Order of two Bloch levels at Γ in a rectangular lattice with plane group p2gg

A particle in the infinite continuum has H = −∇² + V, with

V = −0.8 C₁ + 0.4 C₂
C₁ = cos x cos y
C₂ = sin 2x sin y

The coordinates are the phases bᵢ·r of the cell's reciprocal basis, so ∇² = ∂x² + 0.5∂y², with energies in units of ħ²b₁²/2m. Reciprocal vectors G = (h, j) have integer entries, and |G|² = h² + 0.5j².

At Bloch vector k = (0, 0), sector A is odd under (x, y) → (−x + π, y + π) and (−x, −y). Sector B is even under (−x, −y), and odd under (x + π, −y + π). Bound their lowest levels, E_A and E_B, and Δ = E_B − E_A.

Bounds are rounded outwards (lower ones down, upper ones up). Percentages, and bounds on Δ for this V, come from the printed numbers.

Term by term V ≥ −(0.8×1 + 0.4×1) = −1.2, and subdividing the cell proves V ≥ v = −0.801.

Sector A has symmetrized waves of kinetic energy 0.5, 1.5, 3, …, of which eleven are needed.

function | kinetic energy t | mean square
f₁ = sin y | 0.5 | 1/2
f₂ = sin x cos y | 1.5 | 1/4
f₃ = cos x sin 2y | 3 | 1/4
f₄ = sin 2x | 4 | 1/2
f₅ = cos 2x sin y | 4.5 | 1/4
f₆ = sin 3y | 4.5 | 1/2
f₇ = sin x cos 3y | 5.5 | 1/4
f₈ = sin 2x cos 2y | 6 | 1/4
f₉ = cos 2x sin 3y | 8.5 | 1/4
f₁₀ = sin 3x cos y | 9.5 | 1/4
f₁₁ = sin 3x cos 3y | 13.5 | 1/4

C₁f₁ = (1/2) f₃
C₂f₁ = (1/2) f₄ − (1/2) f₈
Vf₁ = −0.4 f₃ + 0.2 f₄ − 0.2 f₈
C₁f₃ = (1/4) f₁ + (1/4) f₅ + (1/4) f₆ + (1/4) f₉
C₂f₃ = (1/4) f₂ − (1/4) f₇ + (1/4) f₁₀ − (1/4) f₁₁
Vf₃ = −0.2 f₁ + 0.1 f₂ − 0.2 f₅ − 0.2 f₆ − 0.1 f₇ − 0.2 f₉ + 0.1 f₁₀ − 0.1 f₁₁

So f₁ has energy θ = 0.5, and squared couplings (after normalization) w₃ = 0.4²/2 = 0.08, w₄ = 0.2² = 0.04 and w₈ = 0.2²/2 = 0.02. Orthogonal to f₁ and f₃, H ≥ t + v ≥ 1.5 − 0.801 = 0.699. So E = 0.4487 is a lower bound if the Schur complement of H − E on f₁ and f₃ is nonnegative. Each other function lowers that by at most the product of its couplings over t + v − E, which leaves 1/2 × [[a, b], [b, c]], with
a = 0.0513 − 0.04/2.7503 − 0.02/4.7503 ≥ 0.03254
c = 1.27565 − 0.005/0.2503 − 0.06/3.2503 − 0.005/4.2503 − 0.02/7.2503 − 0.005/8.2503 − 0.005/12.2503 ≥ 1.23226
b = −0.2
As a > 0 and ac ≥ b², E_A ≥ 0.4487. From above, f₁ + u f₃ has energy (0.5 − 0.4 u + 1.5 u²)/(1 + 0.5 u²), and u = 0.16 gives E_A ≤ 0.4685.

Sector B starts at t = 0.5, 1, 1.5, …, of which seven are needed.

function | t | mean square
g₁ = cos y | 0.5 | 1/2
g₂ = cos x | 1 | 1/2
g₃ = sin x sin y | 1.5 | 1/4
g₄ = cos x cos 2y | 3 | 1/4
g₅ = cos 2x cos y | 4.5 | 1/4
g₆ = sin 2x sin 2y | 6 | 1/4
g₇ = sin 3x sin y | 9.5 | 1/4

C₁g₁ = (1/2) g₂ + (1/2) g₄
C₂g₁ = (1/2) g₆
Vg₁ = −0.4 g₂ − 0.4 g₄ + 0.2 g₆
C₁g₂ = (1/2) g₁ + (1/2) g₅
C₂g₂ = (1/2) g₃ + (1/2) g₇
Vg₂ = −0.4 g₁ + 0.2 g₃ − 0.4 g₅ + 0.2 g₇

Here θ = 0.5, and w₂ = 0.4² = 0.16, w₄ = 0.4²/2 = 0.08 and w₆ = 0.2²/2 = 0.02. Keeping g₁ and g₂, with E = 0.228 below 1.5 − 0.801:
a = 0.272 − 0.08/1.971 − 0.02/4.971 ≥ 0.2273
c = 0.772 − 0.02/0.471 − 0.08/3.471 − 0.02/8.471 ≥ 0.7041
b = −0.4
As a > 0 and ac ≥ b², E_B ≥ 0.228. From above, g₁ + u g₂ has energy (0.5 − 0.8 u + u²)/(1 + u²), and u = 0.55 gives E_B ≤ 0.279.

So far −0.2405 ≤ Δ ≤ −0.1697, which already puts B lower. Now let P project on a sector's n functions of least kinetic energy, listed above or not. Ritz's upper bound ignores the rest. Schur's lower bound keeps the couplings to them, but lowers V to −0.801 among them. Aronszajn's lowers W = V + 0.801 ≥ 0 to WP(PWP)⁻¹PW, and also bounds the second level, which Temple's inequality needs.

sector | n | Ritz (upper) | Schur | Aronszajn | Temple | (upper − best lower)/splitting | time
A | 1 | 0.500 | 0.435 | 0.440 | −0.204 | 29% | 4 ms
A | 3 | 0.469 | 0.448 | 0.449 | 0.404 | 9.6% | 3 ms
A | 7 | 0.4562 | 0.4521 | 0.4522 | 0.4365 | 1.9% | 4 ms
A | 16 | 0.4527182 | 0.4527102 | 0.4527102 | 0.4525959 | 0.0038% | 4 ms
A | 36 | 0.45271063 | 0.45271062 | 0.45271062 | 0.45271061 | 4.8×10⁻⁶% | 7 ms
B | 1 | 0.50 | −0.10 | 0.04 | −0.81 | 220% | 4 ms
B | 3 | 0.275 | 0.235 | 0.238 | 0.157 | 18% | 3 ms
B | 7 | 0.2474 | 0.2433 | 0.2435 | 0.2234 | 1.9% | 3 ms
B | 17 | 0.2438467 | 0.2438444 | 0.2438445 | 0.2438048 | 0.0011% | 4 ms

Hence −0.20886613 ≤ Δ ≤ −0.20886392, and B is lower. Among all the levels at this k (uncertified), E_A is band 3 and E_B is band 2.

First-order perturbation theory gives Δ = 0, missing the splitting. Second order gives 0.5 − 0.08/2.5 − 0.04/3.5 − 0.02/5.5 ≈ 0.45294 for A, which is provably too high, by about 0.11% of |Δ|. For B it gives 0.5 − 0.16/0.5 − 0.08/2.5 − 0.02/5.5 ≈ 0.14436, which is provably too low, by about 48% of |Δ|.

By Hellmann–Feynman, ⟨C⟩ is a level's slope in that term's amplitude. Every term has mean 0 in f₁ and g₁. The means in the converged states are uncertified, and the last column is proved.

term | mean in state A | in state B | Δ without the term
C₁ | 0.08 | 0.49 | [0.0113, 0.0114]
C₂ | −0.08 | −0.03 | [−0.218, −0.217]

Removing C₁ reverses the order.